Ground-state bootstrap of two coupled Kerr oscillators and one linear mode

Bosonic modes a, b and c have, with no cut-off on the number of quanta,
  H = a†²a² − 2a†a + b†²b² − 2b†b + 4c†c + 0.25(a†²b + b†a²) + 0.25(b†²c + c†b²) + 0.25(a†²c + c†a²).
Bound its lowest eigenvalue E₀ on both sides.

Bounds, including derived ones, are rounded outwards (lower ones down, upper ones up). Widths, growth factors and percentages come from the printed numbers.

Means are taken in a ground state, averaged over a → −a and complex conjugation, so they are real. The equations of motion are
  [a, H] = 2a†a² + 0.5a†b + 0.5a†c − 2a
  [b, H] = 2b†b² + 0.25a² + 0.5b†c − 2b
  [c, H] = 0.25a² + 0.25b² + 4c
Stationarity, ⟨[O, H]⟩ = 0, gives
  O = b: 2⟨b†b²⟩ + 0.25⟨a²⟩ + 0.5⟨c†b⟩ − 2⟨b⟩ = 0
  O = c: 0.25⟨a²⟩ + 0.25⟨b²⟩ + 4⟨c⟩ = 0
  O = a²: 4⟨a†a³⟩ + ⟨a†ab⟩ + ⟨a†ac⟩ − 2⟨a²⟩ + 0.5⟨b⟩ + 0.5⟨c⟩ = 0
  O = b²: 4⟨b†b³⟩ + 0.5⟨a²b⟩ + ⟨b†bc⟩ − 2⟨b²⟩ + 0.5⟨c⟩ = 0
  O = c²: 0.5⟨a²c⟩ + 0.5⟨b²c⟩ + 8⟨c²⟩ = 0
No operator lowers the ground energy, so ⟨O†[H, O]⟩ ≥ 0:
  O = a: −2⟨a†²a²⟩ − 0.5⟨b†a²⟩ − 0.5⟨c†a²⟩ + 2⟨a†a⟩ ≥ 0
  O = a†: 2⟨a†²a²⟩ + 0.5⟨b†a²⟩ + 0.5⟨c†a²⟩ + 2⟨a†a⟩ − 2 ≥ 0
  O = b: −2⟨b†²b²⟩ − 0.25⟨b†a²⟩ − 0.5⟨c†b²⟩ + 2⟨b†b⟩ ≥ 0
  O = b†: 2⟨b†²b²⟩ + 0.25⟨b†a²⟩ + 0.5⟨c†b²⟩ + 2⟨b†b⟩ − 2 ≥ 0
  O = a†a: −⟨b†a²⟩ − ⟨c†a²⟩ ≥ 0
  O = a†b: 2⟨a†²b†a²b⟩ − 2⟨a†b†²ab²⟩ − 0.25⟨a†b†a³⟩ + 0.5⟨b†²a²b⟩ + 0.5⟨b†c†a²b⟩ − 0.5⟨a†c†ab²⟩ + 4⟨a†b†ab⟩ − 2⟨b†²b²⟩ − 0.25⟨b†a²⟩ − 0.5⟨c†b²⟩ ≥ 0

A product of two consecutive integers is nonnegative, so it may be subtracted:
  H − 0.4334(a†a − 1)(a†a − 2) − 0.28(a†a − 2)(a†a − 3) − 0.0022(a†a − 3)(a†a − 4) − 0.81(b†b − 1)(b†b − 2) − 0.16(b†b − 2)(b†b − 3) = 0.2844a†²a² + 0.03b†²b² + 0.25(a†²b + b†a²) + 0.25(a†²c + c†a²) + 0.25(b†²c + c†b²) + 0.26b†b + 4c†c − 5.1532
This equals −5.1532 + v†Gv, where the positive pivots of G's Gaussian elimination show that it is a sum of squares:
  v = (b², a², c, b), G = [0.03, 0, 0.25, 0; 0, 0.2844, 0.25, 0.25; 0.25, 0.25, 4, 0; 0, 0.25, 0, 0.26], pivots ≈ 0.030, 0.28, 1.7, 0.012
So E₀ ≥ −5.1532. With squares only, the optimum has ⟨(a†a + b†b − 3)(a†a + b†b − 4)⟩ = −0.25, which no whole number of quanta allows. Imposing the sign of such products, near the mean numbers that diagonalization gives for the Kerr modes and their total, closes 16% of its distance from the best upper bound found below.

By themselves, squares O†O with O above weight 2 add nothing, since their leading terms can't cancel. They count in the rows that impose both ⟨O†O⟩ ≥ 0 and ⟨O†[H, O]⟩ ≥ 0, which do not use the products. The weights are 1 for a and b and 2 for c. The table has the least and greatest ⟨H⟩ that the constraints allow, for all O up to a weight, from exactly checked semidefinite duals. The width between them is relative to 1.70, the best upper bound's gain over the best coherent state, whose energy is about −2.680.

constraints | free moments | lower | upper | width | seconds
squares only | 32 | −5.205 | none | — | 0.05
squares and such products | 32 | −5.069 | none | — | 0.1
both, weight 2 | 44 | −5.205 | −1.01 | 2.5 | 0.2
both, weight 3 | 160 | −4.77 | −3.26 | 0.89 | 3
both, weight 4 | 397 | −4.3787 | −4.12 | 0.15 | 67

A trial state with 18 oscillator states a mode gives E₀ ≤ −4.3767. With constraints left out at weight 3, each bound's distance from the opposite end of the best interval, [−4.3787, −4.3767], grows by the factor in brackets:

restriction | lower | upper
O above weight 2 only annihilates | −5.205 (×2.1) | −1.01 (×3.0)
O above weight 2 has at most one creation operator | −4.90 (×1.3) | −1.04 (×3.0)
no O above weight 2 mixes modes | −5.21 (×2.1) | −1.01 (×3.0)
⟨O†[H, O]⟩ ≥ 0 only to weight 2, stationarity kept | −4.94 (×1.4) | −1.01 (×3.0)
⟨O†O⟩ only to weight 2 | −5.205 (×2.1) | −3.16 (×1.1)

With ⟨H⟩ at most the trial state's energy, the constraints bound other means, beside uncertified values.

mean of | certified at weight 3 | an optimum with squares only
a†a | [1.11, 2.08] | 1.87
b†b | [1.06, 2.07] | 1.64
c†c | [0.0004, 0.019] | 0.012
a†²a² | [0.2, 2.4] | 1.62
a†² + a² | [−1.5, 1.5] | 0.044
a†b†ab | [1.2, 4.1] | 3.07

The best coherent state, rounded to a = 1.1, b = −1.1 and c = −0.2, gives E₀ ≤ −2.659. The ratio ⟨a†²a²⟩/⟨a†a⟩² is in [0.04, 2.0], which doesn't decide between bunching and antibunching.